Ising model on the rectangular lattice, with J₁, J₂, J₃, W and h

The infinite rectangular lattice consists of the integer points (x, y), with metric R² = x² + 2y². Each site has a spin σ = ±1, and H = Σ J σᵢσⱼ + Σ W σᵢσⱼσₖ − Σ h σᵢ, counting each pair once, with couplings labelled by symmetry class. W acts on every image of the triangle (0,0), (1,0), (2,1) (4 per site).

class | R² | example | pairs per site
1 | 1 | (0,0) to (1,0) | 1
2 | 2 | (0,0) to (0,1) | 1
3 | 3 | (0,0) to (1,1) | 2

Bound the ground-state energy per site, E₀, for (J₁, J₂, J₃, W, h) = (5, 3, −1, 1, 1), (3, −2, 1, −1, 1), (5, 1, 1, −1, 9), (3, 2, 1, 1, 21) and (−4, 1, 2, 1, 1).

With spatial averages M = ⟨σ⟩, C = ⟨σᵢσⱼ⟩ and T = ⟨σᵢσⱼσₖ⟩, the energy per site is E = J₁C₁ + J₂C₂ + 2J₃C₃ + 4WT − hM. An inequality that holds in every state of a small cluster can be averaged over all the cluster's symmetry images. That makes it a linear constraint on these moments in any configuration, periodic or not. Below, a, b, c, … are the values on a cluster's sites, in order, and brackets give the classes of their pairs. Each step adds a constraint that the last optimum violates, and minimizes E again. The steps were picked from a wider search, with the final certificate known.

For (5, 3, −1, 1, 1), E = −M + 5C₁ + 3C₂ − 2C₃ + 4T. Term by term, E ≥ −15 at the moments (M, C₁, C₂, C₃, T) = (1, −1, −1, 1, −1).
On the pair a (0,0), b (0,1) [in class 2], L₁ = ⟨(1−a)(1−b)⟩ = 1 − 2M + C₂ ≥ 0. It was −2 at the last optimum; now linear programming gives E ≥ −14 at (0, −1, −1, 1, −1).
On the triangle a (0,0), b (1,0), c (2,1) [bc in class 3; abc in T], ⟨(1−a)(1−b)(1+c) + (1−a)(1+b)(1−c)⟩ = 2 − 2M − 2C₃ + 2T, so L₂ = 1 − M − C₃ + T ≥ 0. It was −1; now E ≥ −13 at (−1, −1, −1, 1, −1).
On (0,0), (1,0) [in class 1], L₃ = ⟨(1+a)(1+b)⟩ = 1 + 2M + C₁ ≥ 0. It was −2; now E ≥ −12 at (0, −1, −1, 0, −1).
On (0,0), (1,0), (0,1) [ab in class 1; ac in 2; bc in 3], ⟨(a+b+c)²⟩ = 3 + 2C₁ + 2C₂ + 2C₃ ≥ 1, as the sum is odd, so L₄ = 1 + C₁ + C₂ + C₃ ≥ 0. It was −1; now E ≥ −10 at (0, −1, −1, 1, 0).
The certificate is E + 10 = 4L₂ + (3/2)L₃ + 2L₄ + (3/2)(1 + C₁) + (1 + C₂), in which no term is negative. From above, a search of periodic cells suggests σ = −1 only where x + y ≡ 0 mod 2 (2-site cell). Per cell 2 of 2, 2 of 2 and 0 of 4 pairs are antiparallel, which matches the optimum, so E₀ = −10.
Relative to the ordering energy (a uniformly random configuration’s energy minus this one’s), 10, the gap went 50%, 40%, 30%, 20%, 0, and dropping one constraint reopens it to 40% (L₂), 30% (L₃) or 20% (L₄). For general couplings the multipliers are 4W on L₂, (4W − h)/2 on L₃, 2J₃ + 4W on L₄, (2J₁ − 4J₃ − 12W + h)/2 on (1 + C₁) and J₂ − 2J₃ − 4W on (1 + C₂). Varying W alone, the proof holds for 1/2 ≤ W ≤ 5/4.

For (3, −2, 1, −1, 1), E = −M + 3C₁ − 2C₂ + 2C₃ − 4T. With L₁ to L₄, E ≥ −12 at (1, −1, 1, −1, 1).
On (0,0), (1,1) [in class 3], L₅ = ⟨(1−a)(1−b)⟩ = 1 − 2M + C₃ ≥ 0. It was −2; now E ≥ −11 at (0, −1, 1, −1, 1).
On (0,0), (1,0), (2,1) [ab in class 1; abc in T], ⟨(1−a)(1−b)(1−c) + (1+a)(1+b)(1−c)⟩ = 2 − 2M + 2C₁ − 2T, so L₆ = 1 − M + C₁ − T ≥ 0. It was −1; now E ≥ −26/3 at (−1/3, −1/3, 1, −1, 1).
On the sites of L₄, (b+c−a)² ≥ 1 gives L₇ = 1 − C₁ − C₂ + C₃ ≥ 0. It was −2/3; now E ≥ −22/3 at (−1/3, −1/3, 1, −1/3, 1).
The certificate is E + 22/3 = (4/3)L₃ + (11/3)L₆ + 2L₇ + (1/3)(1 − T). Take σ = +1 only where x ≡ 0 mod 3 (3-site cell). Per cell 2 of 3, 0 of 3 and 4 of 6 pairs are antiparallel, which matches the optimum, so E₀ = −22/3.
Relative to the ordering energy, 22/3, the gap went 64%, 50%, 18%, 0, and dropping one constraint reopens it to 36% (L₃), 50% (L₆) or 18% (L₇). For general couplings the multipliers are (J₁ + 2J₃ − h)/3 on L₃, (2J₁ + 4J₃ + h)/3 on L₆, 2J₃ on L₇, −J₂ − 2J₃ on (1 − C₂) and (−2J₁ − 4J₃ − 12W − h)/3 on (1 − T). Varying J₂ alone, the proof holds for J₂ ≤ −2.

For (5, 1, 1, −1, 9), E = −9M + 5C₁ + C₂ + 2C₃ − 4T. With L₁ to L₇, E ≥ −15/2 at (1/2, −1, 0, 0, −1/2).
On the sites of L₃, L₈ = ⟨(1−a)(1−b)⟩ = 1 − 2M + C₁ ≥ 0. It was −1; now E ≥ −7 at (1/3, −1/3, −1/3, −1/3, 1/3).
On the rectangle a (0,0), b (1,0), c (0,1), d (1,1) [ab, cd in 1; ac, bd in 2; ad, bc in 3], ⟨(a+b+c+d−1)²⟩ = 5 − 8M + 4C₁ + 4C₂ + 4C₃ ≥ 1, so L₉ = 1 − 2M + C₁ + C₂ + C₃ ≥ 0. It was −2/3; now E ≥ −13/2 at (1/2, 0, 0, 0, 1/2).
The certificate is E + 13/2 = (1/4)L₁ + (5/4)L₅ + 4L₆ + (1/4)L₈ + (3/4)L₉. Take σ = −1 only where x + 2y ≡ 0 mod 4 (4-site cell). Per cell 2 of 4, 2 of 4 and 4 of 8 pairs are antiparallel, which matches the optimum, so E₀ = −13/2.
Relative to the ordering energy, 13/2, the gap went 15%, 7.7%, 0, and dropping one constraint reopens it to 7.7% (L₁), 13% (L₅), 54% (L₆), 2.6% (L₈) or 7.7% (L₉). As C₁ = −(1/2)L₁ − (1/2)L₅ + (1/2)L₈ + (1/2)L₉, any configuration within ε of E₀ has −2ε ≤ C₁ ≤ 2ε.

For (3, 2, 1, 1, 21), E = −21M + 3C₁ + 2C₂ + 2C₃ + 4T. With L₁ to L₉, E ≥ −25/2 at (1/2, 0, 0, 0, −1/2).
The certificate is E + 25/2 = (3/4)L₁ + 4L₂ + (19/4)L₅ + (7/4)L₈ + (5/4)L₉. Take σ = −1 only where 2x + y ≡ 0 mod 4 (4-site cell). Per cell 2 of 4, 2 of 4 and 4 of 8 pairs are antiparallel, which matches the optimum, so E₀ = −25/2.
Relative to the ordering energy, 25/2, dropping one constraint reopens the gap to 12% (L₁), 44% (L₂), 25% (L₅), 9.3% (L₈) or 6.7% (L₉). The simpler choice of σ = −1 only where x ≡ 0 mod 3 (3-site cell) has moments (1/3, −1/3, 1, −1/3, −1), so the certificate's nonzero terms are L₁ = 4/3 and L₉ = 2/3, and it lies (3/4)·(4/3) + (5/4)·(2/3) = 11/6 above the lower bound.

For (−4, 1, 2, 1, 1), E = −M − 4C₁ + C₂ + 4C₃ + 4T. With L₁ to L₉, E ≥ −13 at (0, 1, −1, −1, −1).
On the sites of L₆, ⟨(1−a)(1+b)(1−c) + (1+a)(1−b)(1−c)⟩ = 2 − 2M − 2C₁ + 2T, so L₁₀ = 1 − M − C₁ + T ≥ 0. It was −1; now E ≥ −12 at (−1, 1, −1, −1, −1).
On the sites of L₅, L₁₁ = ⟨(1+a)(1+b)⟩ = 1 + 2M + C₃ ≥ 0. It was −2; now E ≥ −9 at (0, 1, −1, −1, 0).
The certificate is E + 9 = 4L₁₀ + (3/2)L₁₁ + (1 + C₂) + (5/2)(1 + C₃). Take σ = −1 only where y ≡ 0 mod 2 (2-site cell). Per cell 0 of 2, 2 of 2 and 4 of 4 pairs are antiparallel, which matches the optimum, so E₀ = −9.
Relative to the ordering energy, 9, the gap went 44%, 33%, 0, and dropping one constraint reopens it to 44% (L₁₀) or 33% (L₁₁). The simpler choice of σ = −1 everywhere has moments (−1, 1, 1, 1, −1), so the certificate's nonzero terms are 1 + C₂ = 2 and 1 + C₃ = 2, and it lies 2 + (5/2)·2 = 7 above the lower bound.

The searches whose results were kept took 0.7 s.